Sturmian bounds for H₅⁴⁺ as a piece of the body-centred cubic lattice

Nuclei 1–5, each of charge 1, are fixed at (0,0,1), (0,0,3), (1,1,0), (1,1,2) and (1,1,4), in units of 2/√3. An electron in ℝ³, at distances r₁, …, r₅ from them, has H = −½Δ − 1/r₁ − … − 1/r₅ in atomic units. We enclose its ground energy E.

Bounds are rounded outwards (lower ones down, upper ones up), and the ratios Mv/v up for E's lower bound and down for its upper one. Gaps and percentages of −E come from the printed bounds.

The point group C₂v makes the sites within {1,2} and {3,5} equivalent. The table gives the distances Rᵢⱼ, the potential of the other charges Zⱼ, and ⟨H⟩ (rounded up) in each nucleus's own 1s orbital. Distances, overlaps and matrices are shown rounded, but used unrounded.
site | to 1 | to 2 | to 3 | to 4 | to 5 | Σ Zⱼ/Rᵢⱼ | 1s energy
1 | 0 | 2.31 | 2 | 2 | 3.83 | 1.69 | −2.12
3 | 2 | 3.83 | 0 | 2.31 | 4.62 | 1.41 | −1.86
4 | 2 | 2 | 2.31 | 0 | 2.31 | 1.87 | −2.28
Site 4 gives E ≤ −2.28, and merging all 5 units of charge gives E ≥ −12.5.

In the inner product of −½Δ + k²/2, k/rᵢ = Σₙ Pᵢₙ/n, where Pᵢₙ projects on the n² Sturmians of shell n about site i (hydrogen orbitals, all with exponent k). So H ≥ −k²/2 exactly when K = Σ ZᵢPᵢₙ/n is at most k (Birman–Schwinger). Past shell N, replacing 1/n by 1/(N+1) raises K and gives a lower bound on E, while replacing it by 0 gives an upper bound. As Σₙ Pᵢₙ = 1, either leaves a finite matrix.

For N = 1, K ≤ 2.5 + ½Σ ZᵢPᵢ₁, and that sum's nonzero eigenvalues are those of Mᵢⱼ = S(Rᵢⱼ)Zⱼ, with the overlap S(R) = (1+kR)e^(−kR). For a positive v, the top one lies between the least and greatest (Mv)ᵢ/vᵢ (Collatz–Wielandt). At k = 3.05, S(2) = 0.016, S(2.31) = 0.0070 and the rest are under 0.0005. Here are M, with its columns summed over equivalent sites, and a v:
M | 1,2 | 3,5 | 4 | v | Mv/v
1 | 1.007 | 0.016 | 0.016 | 1 | 1.039
3 | 0.016 | 1.000 | 0.007 | 1 | 1.024
4 | 0.032 | 0.014 | 1 | 1 | 1.046
So K ≤ 2.5 + 1.046/2 ≤ 3.05, and E ≥ −4.65125.
For the upper bound, K ≥ Σ ZᵢPᵢ₁. At k = 1.5, S(2) = 0.199, S(2.31) = 0.140, S(3.83) = 0.022 and S(4.62) = 0.0078. Here are M, with its columns summed over equivalent sites, and a v:
M | 1,2 | 3,5 | 4 | v | Mv/v
1 | 1.140 | 0.221 | 0.199 | 6 | 1.519
3 | 0.221 | 1.008 | 0.140 | 4 | 1.583
4 | 0.398 | 0.279 | 1 | 7 | 1.501
So K reaches 1.501 ≥ 1.5, and E ≤ −1.125.

More shells, with k tuned, give these bounds in interval arithmetic. Only functions invariant under C₂v are needed, as the ground state is positive.
N | functions | tail 5/(N+1) | lower | upper | gap/(−E) | time
1 | 3 | 5/2 | −4.56 | −1.14 | 137% | 10 ms
2 | 11 | 5/3 | −2.99 | −1.69 | 52% | 10 ms
3 | 27 | 5/4 | −2.63 | −2.12 | 20% | 10 ms
4 | 53 | 1 | −2.55 | −2.37 | 7.2% | 20 ms
6 | 146 | 5/7 | −2.518 | −2.482 | 1.4% | 30 ms
8 | 310 | 5/9 | −2.511 | −2.496 | 0.60% | 80 ms
12 | 931 | 5/13 | −2.5071 | −2.5023 | 0.19% | 0.9 s
15 | 1732 | 5/16 | −2.5063 | −2.5037 | 0.10% | 4.3 s
From N = 8 to 15 the gap falls like N^−2.8. The upper bound passes site 4's −2.28 by N = 4. An uncertified Ritz calculation in 251 Gaussians gives −2.5053.

A cut only misprices the weight beyond it. Here, uncertified, are the N = 15 trial state's weights ⟨Pᵢₙ⟩ in percent, the Gaussians' ⟨1/rᵢ⟩ = −∂E/∂Zᵢ, and the same derivative of the N = 2 lower bound.
site | n=1 | 2 | 3 | 4 | 5 | 6 | n>6 | ⟨1/rᵢ⟩ | at N=2
1 | 19.2 | 28.1 | 30.0 | 15.7 | 3.5 | 1.1 | 2.4 | 0.678 | 1.04
3 | 4.4 | 12.6 | 27.1 | 29.3 | 15.3 | 5.5 | 5.8 | 0.444 | 0.819
4 | 38.8 | 34.5 | 19.2 | 4.6 | 0.9 | 0.6 | 1.4 | 0.900 | 1.19
So ⟨−½Δ⟩ ≈ −2.505 + 2×0.678 + 2×0.444 + 0.900 ≈ 0.64. Cutting only some sites from 8 shells to 2 drops the lower bound from −2.511 to −2.739 for {3,5} (9.1% of −E), −2.607 for {1,2} (3.8%) and −2.528 for {4} (0.68%).

Multiplying every length by t, at N = 8, with the nuclear repulsion U ≥ 4.037/t:
t | E | gap/(−E) | E + U at least
0.25 | [−6.2291, −6.2238] | 0.085% | 9.91
0.5 | [−4.0993, −4.0913] | 0.20% | 3.97
0.75 | [−3.098, −3.086] | 0.39% | 2.28
1 | [−2.511, −2.496] | 0.60% | 1.52
1.25 | [−2.126, −2.106] | 0.95% | 1.10
1.5 | [−1.855, −1.829] | 1.4% | 0.836
2 | [−1.506, −1.461] | 3.1% | 0.512
E rises with t (Lieb–Simon), so each row's lower bound holds out to the next, starting from −12.5 at t = 0. That keeps E + U above hydrogen's −0.5 for all t ≤ 2.